Three lower bounds compared for a Hulthén potential with exponential terms

(a) A particle in three dimensions has H = −∇² + V with V = −1/(e^r − 1) − 6e^(−r) (ħ²/2m = 1). E₀ is its lowest energy. Bound E₀ by a solvable potential, by a factorization and by Temple's inequality.
(b) As in (a), with V = −1/(e^r − 1) − 10e^(−r).

Bounds are rounded outwards (lower ones down, upper ones up), and energy variances are rounded up. Gaps, percentages and ratios of misses come from the rounded numbers as printed.

(a) The ground state has no node, so work among s states. On u = rψ, with u(0) = 0, H acts as −u″ + Vu. Put z = 1 − e^(−r) ∈ (0, 1), so that z′ = 1 − z and V = −1/z − 5 + 6z.

The Hulthén potential V₀ = −3/z has levels eₙ = −(3 + (n + 1)²)²/(2n + 2)² while (n + 1)² < 3, and a continuum from −3. Since
  z(V − V₀ − 13/7) = 2 − 48z/7 + 6z² = 6(z − 4/7)² + 2/49 ≥ 0
min–max gives E₀ ≥ −4 + 13/7 = −15/7.

For real W(r), integrating ‖u′ + Wu‖² by parts gives H = A†A + U, with A = d/dr + W and U = V + W′ − W² (it is enough to treat u that vanish near r = 0). As A†A ≥ 0, E₀ ≥ inf U, and a number lies under U if the difference can be written with no negative term. With W = a/z + b + kz, U = −(a² + a)/z² + (−2ab + a − 1)/z − 2ak − b² + k − 5 + (−2bk − k + 6)z − k²z², and inf U is largest near a = −1.00, b = 1.13 and k = 1.11. For W = −1/z + 29/25 + 27z/25,
  W′ = 1/z² − 1/z + 27/25 − 27z/25 and W² = 1/z² − 58/(25z) − 509/625 + 1566z/625 + 729z²/625
  U = 8/(25z) − 1941/625 + 1509z/625 − 729z²/625
  z(U + 194/125) = 8/25 − 971z/625 + 1509z²/625 − 729z³/625 = (z − 1/2)²(1199/1000 − 729z/625) + (49/1000)(z − 9/14)² ≥ 0
so E₀ ≥ −194/125 = −1.552.

Let E₁ be the bottom of the rest of the spectrum in this sector. The Hulthén potential V₀ = −5/z has levels eₙ = −(5 + (n + 1)²)²/(2n + 2)² while (n + 1)² < 5, and a continuum from −5. Since
  z(V − V₀ − 19/4) = 4 − 39z/4 + 6z² = 6(z − 13/16)² + 5/128 ≥ 0
min–max gives E₁ ≥ −81/16 + 19/4 = −5/16 > −1/3. If E₁ ≥ ρ, then (H − E₀)(H − ρ) ≥ 0, so a state of mean energy η < ρ and variance σ² gives Temple's bounds η − σ²/(ρ − η) ≤ E₀ ≤ η.

For u = (1 + z)φ with φ = z e^(−r), (H + 1)u = (1 − 7z + 6z²)φ. Averaging over the normalized φ², ⟨zⁿ⁺¹⟩/⟨zⁿ⟩ = (n + 3)/(n + 5), so ⟨z⟩ = 3/5, ⟨z²⟩ = 2/5, ⟨z³⟩ = 2/7 and ⟨z⁴⟩ = 3/14. Then
  ‖u‖² = ⟨1 + 2z + z²⟩ = 1 + 6/5 + 2/5 = 13/5
  (u, (H + 1)u) = ⟨1 − 6z − z² + 6z³⟩ = 1 − 18/5 − 2/5 + 12/7 = −9/7
  ‖(H + 1)u‖² = ⟨1 − 14z + 61z² − 84z³ + 36z⁴⟩ = 1 − 42/5 + 122/5 − 24 + 54/7 = 5/7
so η = −1 + (−9/7)/(13/5) = −136/91 and σ² = (5/7)/(13/5) − (45/91)² = 250/8281. Thus E₀ ≥ −136/91 − (250/8281)/(−1/3 + 136/91) = −482/317 > −1.5206.

So −1.5206 ≤ E₀ ≤ −1.4945, a gap of 1.7% of the binding energy. Numerically (uncertified) E₀ ≈ −1.50416. On the same scale the lower bounds −2.1429, −1.5520 and −1.5206 miss it by 42%, 3.2% and 1.1%, and the upper by 0.64%. Here Temple's inequality comes 0.04784/0.01644 ≈ 2.9 times closer than the factorization.

(b) Put z = 1 − e^(−r) ∈ (0, 1), so that z′ = 1 − z and V = −1/z − 9 + 10z.

The Hulthén potential V₀ = −3/z has levels eₙ = −(3 + (n + 1)²)²/(2n + 2)² while (n + 1)² < 3, and a continuum from −3. Since
  z(V − V₀ + 1/9) = 2 − 80z/9 + 10z² = 10(z − 4/9)² + 2/81 ≥ 0
min–max gives E₀ ≥ −4 − 1/9 = −37/9.

With W = a/z + b + kz, U = −(a² + a)/z² + (−2ab + a − 1)/z − 2ak − b² + k − 9 + (−2bk − k + 10)z − k²z², and inf U is largest near a = −1.00, b = 1.22 and k = 1.58. For W = −1/z + 6/5 + 8z/5,
  W′ = 1/z² − 1/z + 8/5 − 8z/5 and W² = 1/z² − 12/(5z) − 44/25 + 96z/25 + 64z²/25
  U = 2/(5z) − 141/25 + 114z/25 − 64z²/25
  z(U + 81/25) = 2/5 − 12z/5 + 114z²/25 − 64z³/25 = (1 − z)[(5/2)(z − 2/5)² + 3z²/50] ≥ 0
so E₀ ≥ −81/25 = −3.24.

The Hulthén potential V₀ = −7/z has levels eₙ = −(7 + (n + 1)²)²/(2n + 2)² while (n + 1)² < 7, and a continuum from −7. Since
  z(V − V₀ − 32/5) = 6 − 77z/5 + 10z² = 10(z − 77/100)² + 71/1000 ≥ 0
min–max gives E₁ ≥ −121/16 + 32/5 = −93/80 > −5/4.

For u = (1 + 5z/3)φ with φ = z e^(−3r/2), (H + 3)u = (−1/(3z) + 73/12 − 245z/12 + 50z²/3)φ. Averaging over the normalized φ², ⟨zⁿ⁺¹⟩/⟨zⁿ⟩ = (n + 3)/(n + 6), so ⟨1/z²⟩ = 10, ⟨1/z⟩ = 5/2, ⟨z⟩ = 1/2, ⟨z²⟩ = 2/7, ⟨z³⟩ = 5/28 and ⟨z⁴⟩ = 5/42. Then
  ‖u‖² = ⟨1 + 10z/3 + 25z²/9⟩ = 1 + 5/3 + 50/63 = 218/63
  (u, (H + 3)u) = ⟨−1/(3z) + 199/36 − 185z/18 − 625z²/36 + 250z³/9⟩ = −5/6 + 199/36 − 185/36 − 625/126 + 625/126 = −4/9
  ‖(H + 3)u‖² = ⟨1/(9z²) − 73/(18z) + 7289/144 − 18685z/72 + 89225z²/144 − 6125z³/9 + 2500z⁴/9⟩ = 10/9 − 365/36 + 7289/144 − 18685/144 + 89225/504 − 4375/36 + 6250/189 = 617/1512
so η = −3 + (−4/9)/(218/63) = −341/109 and σ² = (617/1512)/(218/63) − (14/109)² < 0.102. Thus E₀ ≥ −341/109 − 0.102/(−5/4 + 341/109) > −3.183.

So −3.183 ≤ E₀ ≤ −3.128, a gap of 1.8% of the binding energy. Numerically (uncertified) E₀ ≈ −3.1350. On the same scale the lower bounds −4.112, −3.240 and −3.183 miss it by 31%, 3.3% and 1.5%, and the upper by 0.22%. Here Temple's inequality comes 0.105/0.048 ≈ 2.2 times closer than the factorization.